Sums of squares for the gap of a qubit chain with a matrix-product ground state

On an infinite chain with the states |0⟩, |1⟩, Ω has amplitudes ⋯A(s₁)A(s₂)⋯, where
A(0) = [[0,1], [2,1]]
A(1) = [[1,2], [−2,−2]]
In H = Σhᵢ, each h projects 3 adjacent sites on the kernel of their density matrix in Ω. Bound the bulk gap Δ.

All bounds are rounded outwards (lower ones down, upper ones up). The percentage width comes from the printed bounds, as does the percentage after “at least”, which is rounded down.

The entries of A(s₁)A(s₂)A(s₃) give the 3-site states that occur in Ω:
(1,1): 2|000⟩ − 4|010⟩ + 2|011⟩ + 6|100⟩ − 2|101⟩ − 4|110⟩ + |111⟩
(1,2): 3|000⟩ + 2|001⟩ − 4|010⟩ + 7|100⟩ + 2|101⟩ − 5|110⟩ − 2|111⟩
(2,1): 6|000⟩ − 4|001⟩ + 4|010⟩ − 4|011⟩ − 8|100⟩ + 4|101⟩ + 2|111⟩
(2,2): 5|000⟩ − 2|001⟩ + 2|010⟩ − 4|011⟩ − 8|100⟩ + 2|110⟩ + 4|111⟩
They span 4 of 8 dimensions. Products of length 2 span all 2×2 matrices and 3 sites have exactly 4 zero-energy states. So on any longer stretch those differ only by their end indices, and Ω is the infinite chain's only one. The range of h is the orthogonal complement, spanned by these vectors:
|001⟩ + |011⟩ − |100⟩ − |110⟩
2|000⟩ + 2|010⟩ + |100⟩ − 2|101⟩ + |110⟩ − 2|111⟩
2|000⟩ + 2|011⟩ + |100⟩ + |101⟩ + 3|110⟩
2|001⟩ + 3|010⟩ + |100⟩ − |110⟩ + 2|111⟩

The transfer map E(X) = ΣA(s)XA(s)ᵀ is [[1,2,2,5], [−2,−2,−2,−3], [−2,−2,−2,−3], [8,6,6,5]] on X₁₁,X₁₂,X₂₁,X₂₂. From (x + 3)x²(x − 5) = 0 its top eigenvalue is λ = 5, with left eigenvector L = [[12,10], [10,11]] and right R = [[3,−2], [−2,4]]. The next in modulus is −3, so the correlation length is 1.96.

One site has density matrix [[17,−2], [−2,8]]/25. A single mode Σₓe^(ikx)(Oₓ − ⟨O⟩)Ω is orthogonal to Ω, so Δ is at most its energy f/S, where f and S are the Fourier sums over all x of ⟨O₀†HOₓ⟩ and of the connected Cₓ = ⟨O₀†Oₓ⟩. Leaving out each O that repeats a bound:
O | ⟨O⟩ | C₀, C₁, C₂ | f | k | S | Δ ≤
|0⟩⟨0| | 17/25 | 136/625, 36/625, 4/625 | 0.4595 + 0.2434 cos k + 0.03248 cos 2k | π | 84/625 | 1.85
|0⟩⟨1| | −2/25 | 196/625, −64/625, 64/625 | 0.348 + 0.146 cos k + 0.0211 cos 2k | π | 644/625 | 0.217
|1⟩⟨0| | −2/25 | 421/625, −64/625, 64/625 | 0.844 + 0.320 cos k + 0.000802 cos 2k | π | 869/625 | 0.378
Optimizing a plane wave of one tensor B that replaces the A's on 1, 2, 3, 4, 5, 6 sites (4, 8, 16, 32, 64, 128 parameters, 0.08 s) gives Δ ≤ 0.06917, 0.069066, 0.069062, 0.069062, 0.069061, 0.069061 at k = π.

A short certificate, checked exactly, is M = 0.141{h₁,h₂} + 0.359{h₂,h₃} + 0.359{h₃,h₄} + 0.141{h₄,h₅} + 0.26{h₁,h₃} + 0.48{h₂,h₄} + 0.26{h₃,h₅} + 0.5{h₁,h₄} + 0.5{h₂,h₅} + {h₁,h₅} + 0.063h₁ + 0.24h₂ + 0.353h₃ + 0.24h₄ + 0.063h₅ ≥ 0, with h² = h. The anticommutators have total weight 1 at each distance up to 4, as in H², and farther terms commute and have products ≥ 0. So the translates of M add up to at most H² − 0.041H, and Δ ≥ 0.041.

Lower bounds. Let εₘ be the least nonzero level of m consecutive terms with open ends. Terms more than 2 apart commute, so their products are ≥ 0, and ‖h‖ ≤ 1. Squaring the block and adding its translates, as Knabe did, then gives Δ ≥ (mεₘ − 2²)/(m − 2), which no length below makes positive. More flexibly, a semidefinite program makes Σᵢⱼhᵢhⱼ/(m − |i − j|) − γΣhᵢ/m + Y⊗1 − 1⊗Y ≥ 0 on the block, where Y acts on the excited states of m − 1 terms, within each class of strings that they connect. Over all translates Y cancels and only distant products are missing, so H² ≥ γH and Δ ≥ γ.
m | largest matrix | εₘ ≥ | unknowns in Y | γ | seconds
3 | 32 | 0.1658 | 78 | 0.0469 | 0.03
4 | 64 | 0.1368 | 406 | 0.06888 | 0.1
5 | 128 | 0.1194 | 1830 | 0.068997 | 2
6 | 256 | 0.1076 | 7750 | 0.069017 | 78
7 | 512 | 0.0997 | – | not run | 0.4

What mattered at m = 5. Each version of that inequality is limited by a worst block state (uncertified), whose products at distance 0, 1, … add up to about the best γ, in units of its energy. With Y = 0 it has 12, 28, 21, 28, 12% (100% in all before rounding) of its energy on successive terms, whereas Y forces equal shares.
version | products by distance | γ
Y = 0 | 1.000, −1.208, 0.150, 0.001, 0.0002 | none
no products beyond distance 2 | 1.0000, −1.0295, 0.0979 | 0.06837
full | 1.0000, −1.0301, 0.0986, 0.0005, ≈0 | 0.068997

So 0.069017 ≤ Δ ≤ 0.069061, a width of 0.064% of the upper bound. The level ε₇ exceeds Δ by at least 44%. A ring of 14 sites has gap 0.0691 (uncertified), but these bounds are for the infinite chain.